Sums of squares for the gap of a qutrit chain with a matrix-product ground state

On an infinite chain with the states |0⟩, |1⟩, |2⟩, Ω has amplitudes ⋯A(s₁)A(s₂)⋯, where
A(0) = [[1,0,0], [0,1,0], [0,0,2]]
A(1) = [[0,0,2], [0,0,0], [0,0,0]]
A(2) = [[0,0,0], [1,0,0], [0,−2,0]]
In H = Σhᵢ, each h projects 3 adjacent sites on the kernel of their density matrix in Ω. Bound the bulk gap Δ.

All bounds are rounded outwards (lower ones down, upper ones up). The percentage width comes from the printed bounds.

The entries of A(s₁)A(s₂)A(s₃) give the 3-site states that occur in Ω:
(1,1): |000⟩ − 4|122⟩
(1,2): −4|012⟩ − 8|102⟩ − 4|120⟩
(1,3): 2|001⟩ + 4|010⟩ + 8|100⟩
(2,1): |002⟩ + |020⟩ + |200⟩
(2,2): |000⟩ − 4|212⟩
(2,3): 2|021⟩ + 2|201⟩ + 4|210⟩
(3,1): −4|022⟩ − 2|202⟩ − 2|220⟩
(3,2): −8|002⟩ − 4|020⟩ − 2|200⟩
(3,3): 8|000⟩ − 4|221⟩
They span 9 of 27 dimensions. Products of length 3 span all 3×3 matrices and 4 sites have exactly 9 zero-energy states. So on any longer stretch those differ only by their end indices, and Ω is the infinite chain's only one. The range of h, split into the parts P that it does not mix, is the orthogonal complement, spanned by these orthogonal vectors (squared norms in brackets):
P₁: φ₁ = |011⟩ (1); φ₂ = |101⟩ (1); φ₃ = |110⟩ (1); φ₄ = |111⟩ (1); φ₅ = |112⟩ (1); φ₆ = |121⟩ (1); φ₇ = |211⟩ (1); φ₈ = |222⟩ (1)
P₂: φ₉ = 4|000⟩ + |122⟩ + |212⟩ + 8|221⟩ (82)
P₃: φ₁₀ = 2|001⟩ − |010⟩ (5); φ₁₁ = 4|001⟩ + 8|010⟩ − 5|100⟩ (105)
P₄: φ₁₂ = |002⟩ − 3|020⟩ + 2|200⟩ (14)
P₅: φ₁₃ = |012⟩ − |120⟩ (2); φ₁₄ = |012⟩ − |102⟩ + |120⟩ (3)
P₆: φ₁₅ = |021⟩ − |201⟩ (2); φ₁₆ = |021⟩ + |201⟩ − |210⟩ (3)
P₇: φ₁₇ = |202⟩ − |220⟩ (2); φ₁₈ = |022⟩ − |202⟩ − |220⟩ (3)

The transfer map E(X) = ΣA(s)XA(s)ᵀ is [[1,0,4], [1,1,0], [0,4,4]] on X₁₁,X₂₂,X₃₃, [[1,0], [−2,2]] on X₁₂,X₂₃ (likewise transposed) and 2 on X₁₃ (likewise transposed). From (x − 1)²(x − 2)⁴(x − 5)(x² − x + 4) = 0 its top eigenvalue is λ = 5, with left eigenvector L = diag(1, 4, 4) and right R = diag(4, 1, 4). The next in modulus is 2, so the correlation length is 1.09.

Upper bound. Superpose, with phases zˣ = e^(ikx), the states in which site x has B in place of A, where B(0) = e₁₂ − e₂₃, B(1) = 0, B(2) = 2e₃₃ in matrix units eᵢⱼ. A term of H feels only the copies with B under it, and each φ with N ≠ 0 contributes:
φ | N = ⟨φ|BAA + zABA + z²AAB⟩ | tr(N†LNR)/‖φ‖²
φ₈ | −4e₃₁ | 256
φ₉ | (4−4z+4z²)e₁₂ + (−16−8z)e₂₃ | 2584/41 + (2016/41) cos k + (16/41) cos 2k
φ₁₂ | (−2+z)e₁₁ + (−2+4z−z²)e₂₂ + (16−16z)e₃₃ | 4148/7 − (4152/7) cos k + (8/7) cos 2k
φ₁₃ | −8ze₁₃ | 128
φ₁₄ | 8ze₁₃ | 256/3
φ₁₅ | 2e₁₃ | 8
φ₁₆ | 2e₁₃ | 16/3
φ₁₇ | ze₂₁ + (−4−4z+2z²)e₃₂ | 80 + 32 cos k − 32 cos 2k
φ₁₈ | (2−z)e₂₁ + (12−4z+2z²)e₃₂ | 736/3 − (512/3) cos k + 64 cos 2k
The sum 1463.6 − 682.64 cos k + (9624/287) cos 2k, over λ³tr(LR) = 3000, is the energy per site: 0.2715 at k = 0. Copies 0,1,2,3 sites apart overlap by 27/40, 161/600, 361/3000, 0.0507, and the Fourier sum of all overlaps is the squared norm per site, 1169/720. So Δ ≤ 0.168. The single mode Σₓe^(ikx)(Oₓ − ⟨O⟩)Ω with O = |2⟩⟨0| and k = 0 gives 264/575. Optimizing B on 1, 2, 3, 4 sites (18, 54, 162, 486 parameters, 1 s) gives Δ ≤ 0.167, 0.153, 0.149, 0.148 at k = 0.

Lower bounds. Let εₘ be the least nonzero level of m consecutive terms with open ends. Terms more than 2 apart commute, so their products are ≥ 0, and ‖h‖ ≤ 1. Squaring the block and adding its translates, as Knabe did, then gives Δ ≥ (mεₘ − 2²)/(m − 2), which no length below makes positive. More flexibly, a semidefinite program makes Σᵢⱼhᵢhⱼ/(m − |i − j|) − γΣhᵢ/m + Y⊗1 − 1⊗Y ≥ 0 on the block, where Y acts on the excited states of m − 1 terms, within each class of strings that they connect. Over all translates Y cancels and only distant products are missing, so H² ≥ γH and Δ ≥ γ.
m | largest matrix | εₘ ≥ | unknowns in Y | γ | seconds
3 | 31 | 0.0910 | 218 | fails (≈ −0.041) | 0.2
4 | 90 | 0.0989 | 2115 | 0.0975 | 4
5 | 252 | 0.1057 | – | not run | 0.3

What mattered at m = 4. Each version of that inequality is limited by a worst block state (uncertified), whose products at distance 0, 1, … add up to about the best γ, in units of its energy. With Y = 0 it has 9, 25, 40, 26% of its energy on successive terms, whereas Y forces equal shares.
version | % of its energy in the leading parts of h | products by distance | γ
Y = 0 | P₂: 30, P₁: 27, P₅: 24, P₄: 10, the rest: 9 | 1.000, −0.884, −0.444, 0.022 | none
no products beyond distance 2 | P₁: 32, P₇: 24, P₂: 23, P₅: 12, the rest: 9 | 1.0000, −0.7024, −0.2765 | 0.0211
full | P₁: 37, P₇: 22, P₂: 21, P₅: 13, the rest: 7 | 1.0000, −0.6766, −0.2742, 0.0483 | 0.0975
The best trial state puts 39, 20, <1, 3, 14, 2, 22% of its energy in P₁, P₂, P₃, P₄, P₅, P₆, P₇.

So 0.0975 ≤ Δ ≤ 0.148, a width of 34% of the upper bound. A ring of 9 sites has gap 0.145 (uncertified).